A four-state model of the N1–C2 π bond order in pyrimidinium, bounded by hand

Pyrimidinium, C₄H₅N₂⁺, is the planar ring NH–CH–N–CH–CH–CH, numbered 1 to 6 in that order. The ring atoms lie on a circle in the yz plane, with z pointing from its centre to N1 and numbers increasing from +z towards +y, and outside bonds are radial. It has N1–C2 = 1.35, C2–N3 = 1.31, N3–C4 = 1.34, C4–C5 = 1.41, C5–C6 = 1.39, C6–N1 = 1.35, N–H = 1.01 and C–H = 1.09 Å. Take the Coulomb Hamiltonian Ĥ of 6 π electrons (36 more are frozen) in 6 orbitals: π₁² π₂² π₃² of Hartree–Fock (RHF) in cc-pVDZ, and the 3 virtual π combinations closest to the STO-3G space. A is the N1–C2 π bond order, ½(u†v + v†u) summed over spin, for their atomic p_x orbitals u and v. Atomic orbitals are the valence STO-3G functions, projected on the active orbitals and Löwdin-orthogonalized.

Keep only the RHF determinant Φ and the normalized parts π₂ π₃ → π₄ π₅ of ĤΦ, π₂ → π₅ of AΦ and π₃² → π₅² of ĤΦ. In that order, rounding defines a finite model. With rows separated by semicolons, the energy above Φ's, in 0.01 Eh, is
H = [0, 9, 0, 8; 9, 80, −2, 3; 0, −2, 44, 3; 8, 3, 3, 71],
and A = 0.5848 + 0.01B, with
B = [0, 0, 21, 0; 0, −19, −8, 0; 21, −8, 5, 0; 0, 0, 0, −20].
Enclose ⟨B⟩ in the lowest eigenvector ψ of H, whose eigenvalue is E₀. Bounds are rounded outwards.

The bounds on s² and 2sΔ, and the second proof's energy U, are rounded up before they are used. Widths and the percentage come from the printed numbers.

Without its first row and column, H has Gershgorin discs that start at 80 − 2 − 3 = 75, 44 − 2 − 3 = 39 and 71 − 3 − 3 = 65. By interlacing, its second eigenvalue is at least β = 39. The discs of B give −27 ≤ B ≤ 34. A trial vector with mean energy U and variance σ² is within an angle of ψ whose sine s obeys s² ≤ σ²/(σ² + (β − U)²). If B has mean b and variance Δ² in it, splitting ψ along and across it gives b − 2sΔ − s²(b + 27) ≤ ⟨B⟩ ≤ b + 2sΔ + s²(34 − b).

Φ itself has U = b = 0, σ² = 9² + 8² = 145 and Δ² = 21² = 441. So s² ≤ 145/(145 + 39²) ≈ 0.0871, 2sΔ ≤ 12.4, and ⟨B⟩ lies in [−15, 16].

First-order perturbation theory gives (1, −9/80, 0/44, −8/71), and 20 times that rounds to v = (20, −2, 0, −2). Then v·v = 408, Hv = (−34, 14, −2, 12) and Bv = (0, 38, 436, 40), so U = −732/408 ≈ −1.794118, σ² = 1500/408 − U² ≈ 0.45761, b = −156/408 ≈ −0.382 and Δ² = 193140/408 − b² ≈ 473.2. So s² ≤ 0.45761/(0.45761 + 40.794²) ≈ 0.000275, 2sΔ ≤ 0.722, and ⟨B⟩ lies in [−1.2, 0.4].

Correcting each entry but the first by its residual over H_ii − U gives (20, −2 − 10.4/81.8, 2/45.8, −2 − 8.4/72.8), and 5 times that rounds to v = (100, −11, 0, −11). Then v·v = 10242, Hv = (−187, −13, −11, −14) and Bv = (0, 209, 2188, 220), so U = −18403/10242 ≈ −1.796817, σ² = 35455/10242 − U² ≈ 0.23317, b = −4719/10242 ≈ −0.461 and Δ² = 4879425/10242 − b² ≈ 476.2. So s² ≤ 0.23317/(0.23317 + 40.797²) ≈ 0.000141, 2sΔ ≤ 0.519, and ⟨B⟩ lies in [−1.0, 0.1].

A second proof needs no gap. If H + λB − L is positive, its mean in ψ gives λ⟨B⟩ ≥ L − E₀ ≥ L − U, with U = −1.7968 from the last v. Each L is just under the lowest eigenvalue of H + λB, found numerically, at the best of 12 round λ of each sign. For λ = 0.02 and L = −1.8106 that matrix is [1.8106, 9, 0.42, 8; 9, 81.4306, −2.16, 3; 0.42, −2.16, 45.9106, 3; 8, 3, 3, 72.4106]. Eliminating from the last row up, exactly but shown rounded, leaves [0.92675, 8.66856, 0.08856; 8.66856, 81.30631, −2.28429; 0.08856, −2.28429, 45.78631], then [0.92658, 8.67297; 8.67297, 81.19234], and finally 0.92658 − 8.67297²/81.19234 ≈ 0.0001. All pivots are positive, so ⟨B⟩ ≥ (−1.8106 + 1.7968)/0.02 = −0.69.

For λ = −0.02 and L = −1.7974 that matrix is [1.7974, 9, −0.42, 8; 9, 82.1774, −1.84, 3; −0.42, −1.84, 45.6974, 3; 8, 3, 3, 73.1974]. Eliminating from the last row up, exactly but shown rounded, leaves [0.92305, 8.67212, −0.74788; 8.67212, 82.05444, −1.96296; −0.74788, −1.96296, 45.57444], then [0.91078, 8.63991; 8.63991, 81.9699], and finally 0.91078 − 8.63991²/81.9699 ≈ 0.0001. All pivots are positive, so ⟨B⟩ ≤ (−1.7974 + 1.7968)/(−0.02) = 0.03.

The second proof's interval is 1.5 times narrower than the first proof's best. Together they put ⟨B⟩ in [−0.69, 0.03], and this model's ⟨A⟩ in [0.5779, 0.5851]. Diagonalization (uncertified) gives E₀ = −1.7998, a second eigenvalue of 43.5 against β = 39, and ⟨B⟩ = −0.330, of whose size the width is 218%. With all ¹A′ states of these orbitals, ⟨A⟩ would be 0.575; the bounds cover neither the truncation nor the rounding.